First hole band in a continuum model of alternately twisted trilayer MoTe₂ at 3.7°, with a 40 meV bias

Take a moiré period of 5.5 nm and a mass of 0.6 mₑ, rounded so that a wave p = (h, j), in reciprocal vectors 60° apart, costs 110|p|² = 110(h² + hj + j²) meV. Summing over g = (1, 0), (−1, 1), (0, −1), and with illustrative couplings, one valley's holes see −22 Σ cos(g·r + 128°) + 20 in layer 1, −44 Σ cos(g·r − 128°) in layer 2 and −22 Σ cos(g·r + 128°) − 20 in layer 3. Tunnelling out of layer 2 multiplies by −24 Σ exp(iq·r), over q = (−1/3, −1/3), (2/3, −1/3), (−1/3, 2/3). Bloch vector k has p = k + G + K in layers 1 and 3 and k + G − K in layer 2, with K = (1/3, 1/3). G is any reciprocal vector. With bands E₁(k) ≤ E₂(k) ≤ …, bound the first one's width W and the gap Δ = min E₂ − max E₁, and test whether the band is topological.

Bounds not marked as approximate are rounded outwards (lower ones down, upper ones up), scaled squared distances up and margins down. Percentages and bounds on W and Δ come from the printed numbers.

The potential is at least −130.8 and the tunnelling at most 101.9 in norm, so H ≥ 110|p|² − 232.7. Using that on the waves beyond a cutoff, in the Schur complement, gives a lower matrix to set against Ritz's. At Γ and ±K, combine each wave with its turns by 120°, which takes (1, 0) to (−1, 1), and by 240°, weighted by 1, ωᵐ and ω²ᵐ, with ω = exp(2πi/3). H conserves this rotation index m, and the waves with |p|² ≤ 1/3 give these small matrices:

k | m | layer: diagonal entry | size of coupling | lowest level ≤ | with more waves
Γ | 0 | 1: 110/3 + 20 − 22 cos 128° ≈ 70.21; 2: 110/3 − 44 cos 128° ≈ 63.76; 3: 110/3 − 20 − 22 cos 128° ≈ 30.21 | 48, 48 | −14.6 | [−17.6, −17.5]
Γ | 1 | 1: 110/3 + 20 − 22 cos 248° ≈ 64.91; 2: 110/3 − 44 cos 248° ≈ 53.15; 3: 110/3 − 20 − 22 cos 248° ≈ 24.91 | 24, 24 | 8.3 | [−6.3, −6.2]
Γ | 2 | 1: 110/3 + 20 − 22 cos 8° ≈ 34.88; 2: 110/3 − 44 cos 8° ≈ −6.91; 3: 110/3 − 20 − 22 cos 8° ≈ −5.12 | 24, 24 | −34.6 | [−40.2, −40.1]
K | 0 | 1: 110/3 + 20 − 22 cos 128° ≈ 70.21; 2: 0; 3: 110/3 − 20 − 22 cos 128° ≈ 30.21 | 24√3, 24√3 | −40.1 | [−52.0, −51.9]
K | 1 | 1: 110/3 + 20 − 22 cos 8° ≈ 34.88; 3: 110/3 − 20 − 22 cos 8° ≈ −5.12 | 0 | −5.1 | [−17.5, −17.4]
K | 2 | 1: 110/3 + 20 − 22 cos 248° ≈ 64.91; 3: 110/3 − 20 − 22 cos 248° ≈ 24.91 | 0 | 25.0 | [4.9, 5.0]
−K | 0 | 1: 20; 2: 110/3 − 44 cos 128° ≈ 63.76; 3: −20 | 24√3, 24√3 | −42.1 | [−46.7, −46.6]
−K | 1 | 2: 110/3 − 44 cos 8° ≈ −6.91 | – | −6.9 | [−34.2, −34.1]
−K | 2 | 2: 110/3 − 44 cos 248° ≈ 53.15 | – | 53.2 | [15.5, 15.6]

In the whole zone |k| ≤ 1/√3, and one lower matrix serves for all levels below −16 if the omitted waves lie higher:

waves | omitted waves at least | upper − lower for E₁ and E₂ at the corners
36 | 110(√(13/3) − 1/√3)² − 232.7 ≈ 16 | up to about 12
63 | 110(√(19/3) − 1/√3)² − 232.7 ≈ 181 | up to about 0.22
108 | 110(√(31/3) − 1/√3)² − 232.7 ≈ 532 | up to about 0.00077

The rotations and a mirror with complex conjugation leave 1/6 of the zone, a triangle with corners Γ = (0, 0), K′ = (2/3, −1/3) and K = (1/3, 1/3) (K′ is equivalent to −K). Cut it into cells, and let μ ≤ E₁ be the lower matrix's least eigenvalue. For any point c, μ − 110|k − c|² is concave in k, so its least value at the corners bounds the whole cell. With rounded entries, four triangles give E₁ ≥ −55.8:

corners | μ there | c | 110 × squared distance to c | least difference
Γ, (1/3, −1/6), (1/6, 1/6) | −40.2, −44.3, −47.1 | (0.22, 0.05) | 6.9, 3.9, 1.2 | −48.3
(1/6, 1/6), (1/3, −1/6), K | −47.1, −44.3, −52.0 | (0.33, 0.15) | 2.7, 11.0, 3.8 | −55.8
(1/3, −1/6), (1/2, 0), K | −44.3, −48.4, −52.0 | (0.33, 0.15) | 11.0, 2.9, 3.8 | −55.8
(1/3, −1/6), K′, (1/2, 0) | −44.3, −46.7, −48.4 | (0.54, −0.14) | 5.4, 3.2, 1.8 | −50.2

From above, freeze each cell's lowest state at its centre. Its energy is convex in k, so the corners prove E₁ ≤ −35.4:

corners | frozen state's energy there
Γ, (1/3, −1/6), (1/6, 1/6) | −35.4, −40.3, −42.8
(1/6, 1/6), (1/3, −1/6), (1/3, 1/12) | −45.3, −39.0, −47.8
(1/6, 1/6), (1/3, 1/12), K | −46.1, −47.8, −50.3
(1/3, −1/6), K′, K | −40.0, −37.5, −39.3

E₂ is bounded from below like E₁, after adding to the lower matrix a large multiple of the projector on the centre's lowest state, which has rank one. Conversely, E₁ ≤ −51.90263 at K, E₁ ≥ −40.16806 at Γ and E₂ ≤ −34.11939 at −K, so Δ ≤ 6.04867 and W ≥ 11.73457. The slack is the distance to that, as a share of it. Now bisect the worst cell repeatedly, each half keeping its parent's bound if that is better. Here the corner values and distances aren't rounded.

triangles, at most | min E₁ ≥ | max E₁ ≤ | min E₂ ≥ | W ≤ | slack | time
4 | −55.5 | −35.4 | −36.6 | 20.1 | 71% | 0.3 s
16 | −51.93 | −40.00 | −34.35 | 11.93 | 1.7% | 1.2 s
64 | −51.90288 | −40.16800 | −34.11968 | 11.73488 | 0.0026% | 4.6 s

So 11.73457 ≤ W ≤ 11.73488 and 6.04832 ≤ Δ ≤ 6.04867 meV. The band is isolated, with Δ/W ≥ 0.51, and has m = 2, 0 and 0 at Γ, K and −K. Up to sign, their sum is the Chern number modulo 3, so it isn't zero.

As the phase varies from its 128°, these are the lowest state's m and the least margin by which it lies below the next:

phase | Γ | K | −K
10° | 0, by 80 | 0, by 92 | 0, by 85
40° | 0, by 62 | 0, by 79 | 0, by 76
70° | 0, by 30 | 0, by 56 | 0, by 50
100° | 2, by 3.7 | 0, by 39 | 0, by 21
130° | 2, by 23 | 0, by 34 | 0, by 12
160° | 2, by 16 | 0, by 32 | 0, by 22

So bands 1 and 2 touch at Γ between 70 and 100°.